Casimir bounds for V₁₄ as a ring of 14 with second-neighbour bonds

All 14 sites are V⁴⁺ (s = 1/2). H = Σ J Sᵢ·Sⱼ over 28 bonds (model values, cm⁻¹):
J = 200 on 1–2, 1–14, 2–3, 3–4, 4–5, 5–6, 6–7, 7–8, 8–9, 9–10, 10–11, 11–12, 12–13, 13–14
J = 20 on 1–3, 1–13, 2–4, 2–14, 3–5, 4–6, 5–7, 6–8, 7–9, 8–10, 9–11, 10–12, 11–13, 12–14
Bound E₀, the lowest of its 16,384 energies, by splitting H into solvable pieces.

Bounds are rounded outwards (lower ones down, upper ones up). Gaps, the slack and its shares come from the printed numbers.

If H is a sum of pieces, E₀ is at least the sum of their lowest eigenvalues. S(A) sums the spins on the sites A, so S(A)² = Σ s(s+1) + 2Σ Sᵢ·Sⱼ. Two such spins of sizes a and b, coupled to c (written a ⊗ b → c), have S(A)·S(B) = [c(c+1) − a(a+1) − b(b+1)]/2. Images are under the 28 symmetries generated by (2 14)(3 13)(4 12)(5 11)(6 10)(7 9) and (1 2 3 4 5 6 7 8 9 10 11 12 13 14).

Minimizing each bond, E₀ ≥ −14×200×(1/2)×(1/2 + 1) − 14×20×(1/2)×(1/2 + 1) = −2310. That would need S₁·S(2,3,13,14) = −4×0.75 = −3, below its minimum −1.5.

A star is a site with some of its neighbours. A linear program shares the couplings among stars:
  10 S₁·S(2,3,13,14) ≥ −10×(1/2)×(2 + 1) = −15 [14 images]
  90 S₁·S(2,14) ≥ −90×(1/2)×(1 + 1) = −90 [14 images]
Pairs in several pieces get their full J: 2×90 + 2×10 = 200 on 1–2; 2×10 = 20 on 1–3 (and pairs equivalent by symmetry). So E₀ ≥ −14×15 − 14×90 = −1470. No weights do better: ⟨Sᵢ·Sⱼ⟩ = −0.5 on 1–2; −0.25 on 1–3 (and images) obeys all such inequalities at this energy. But it makes S(1,2,3)² = 2.25 + 2×(−2×0.5 − 0.25) = −0.25, below its minimum 0.75.

Adding triangles:
  80 S₁·S(2,14) ≥ −80×(1/2)×(1 + 1) = −80 [14 images]
  10 S(1,2,3)² ≥ 10×(1/2)×(3/2) = 7.5 [14 images]
Pairs in several pieces get their full J: 2×80 + 2×20 = 200 on 1–2 (and pairs equivalent by symmetry). Subtract the squares' s(s+1) terms, 420×0.75 = 315. So E₀ ≥ −14×80 + 14×7.5 − 315 = −1330. Bicliques such as S(1,2)·S(3,14) gain nothing.

Any state's mean energy bounds E₀ from above. A collinear state with 2, 4, 6, 8, 10, 12, 14 down frustrates 14 bonds and gives −14×50 + 14×5 = −630. In a coupled state Sᵢ acts as gᵢS(A) (projection theorem), with g = 1 at first. Joining A to B adds the energy K times the product S(A)·S(B), where K = Σ J gᵢgⱼ over the bonds between them:
  Align S(8,10) to 1: g = 1/2, inner bonds 20×0.25 = 5.
  Align S(11,13) to 1: g = 1/2, inner bonds 20×0.25 = 5.
  S(8,10) with S₉, 1 ⊗ 1/2 → 1/2: product (0.75 − 2 − 0.75)/2 = −1, K = 2×200×(1/2) = 200, energy −200; g scales by (2 − 1)/0.75 = 4/3 and −1/3.
  S₆ with S(8,9,10), 1/2 ⊗ 1/2 → 1: product (2 − 0.75 − 0.75)/2 = 0.25, K = 20×(2/3) = 40/3, energy 10/3; g scales by 1/2 and 1/2.
  S(6,8,9,10) with S₇, 1 ⊗ 1/2 → 1/2: product (0.75 − 2 − 0.75)/2 = −1, K = 200×(1/2) + 200×(1/3) + 20×(−1/6) = 490/3, energy −490/3; g scales by (2 − 1)/0.75 = 4/3 and −1/3.
  S(11,13) with S₁₂, 1 ⊗ 1/2 → 1/2: product (0.75 − 2 − 0.75)/2 = −1, K = 2×200×(1/2) = 200, energy −200; g scales by (2 − 1)/0.75 = 4/3 and −1/3.
  S₄ with S(6…10), 1/2 ⊗ 1/2 → 1: product (2 − 0.75 − 0.75)/2 = 0.25, K = 20×(2/3) = 40/3, energy 10/3; g scales by 1/2 and 1/2.
  S₁ with S(11,12,13), 1/2 ⊗ 1/2 → 1: product (2 − 0.75 − 0.75)/2 = 0.25, K = 20×(2/3) = 40/3, energy 10/3; g scales by 1/2 and 1/2.
  S(1,11,12,13) with S₁₄, 1 ⊗ 1/2 → 1/2: product (0.75 − 2 − 0.75)/2 = −1, K = 200×(1/2) + 20×(−1/6) + 200×(1/3) = 490/3, energy −490/3; g scales by (2 − 1)/0.75 = 4/3 and −1/3.
  S(1,11,12,13,14) with S₃, 1/2 ⊗ 1/2 → 1: product (2 − 0.75 − 0.75)/2 = 0.25, K = 20×(2/3) = 40/3, energy 10/3; g scales by 1/2 and 1/2.
  S(4,6…10) with S₅, 1 ⊗ 1/2 → 1/2: product (0.75 − 2 − 0.75)/2 = −1, K = 200×(1/2) + 200×(1/3) + 20×(−1/6) = 490/3, energy −490/3; g scales by (2 − 1)/0.75 = 4/3 and −1/3.
  S(1,3,11,12,13,14) with S(4…10), 1 ⊗ 1/2 → 1/2: product (0.75 − 2 − 0.75)/2 = −1, K = 200×(1/2)×(2/3) + 20×(−1/3)×(1/2) + 20×(−4/27)×(2/9) + 200×(2/9)×(8/27) + 20×(−1/9)×(8/27) = 2030/27, energy −2030/27; g scales by (2 − 1)/0.75 = 4/3 and −1/3.
  S(1,3…14) with S₂, 1/2 ⊗ 1/2 → 0: product (0 − 0.75 − 0.75)/2 = −0.75, K = 200×(4/9) + 200×(2/3) + 2×20×(−2/9) = 640/3, energy −160.
So E₀ ≤ 2×5 − 2×200 + 4×10/3 − 3×490/3 − 2030/27 − 160 = −29750/27, with S = 0.

method | certified E₀ | relative gap to −1201.64
28 bonds | ≥ −2310.0 | 92%
+ 154 stars | ≥ −1470.0 | 22%
+ 14 triangles | ≥ −1330.0 | 11%
+ 14 bicliques | ≥ −1330.0 | 11%
+ mixtures of S(A)², S(B)², S(A)·S(B) on pairs, ≤ 6 connected sites, stars or bicliques (<0.1 s) | ≥ −1330.0 | 11%
SDP, ⟨O†O⟩ ≥ 0 for O linear in the spins (7 moments, <0.1 s) | ≥ −1890.1 | 57%
SDP, O quadratic (145 moments, 0.2 s) | ≥ −1202.02 | 0.032%
collinear | ≤ −630.0 | 48%
coupled | ≤ −1101.8 | 8.3%
diagonalization (blocks ≤ 1001, 1 s) | −1201.65 to −1201.64 | 0

Uncertified ⟨Sᵢ·Sⱼ⟩, averaged over images, in the ground state (coupled state in brackets): −0.447 (−0.409) on 1–2, 0.178 (0.159) on 1–3. The last split's slack, −1201.64 + 1330 = 128.36, divides among its pieces by how far their means in that state (from unrounded correlations) exceed their minima:
piece | mean | minimum | share with images
80 S₁·S(2,14) | −71.5 | −80 | 93%
10 S(1,2,3)² | 8.18 | 7.5 | 7%

Diagonalization finds S = 0 for the ground state. It puts other total spins, led by 1, above −1143.6, so at least 58.04 cm⁻¹ higher.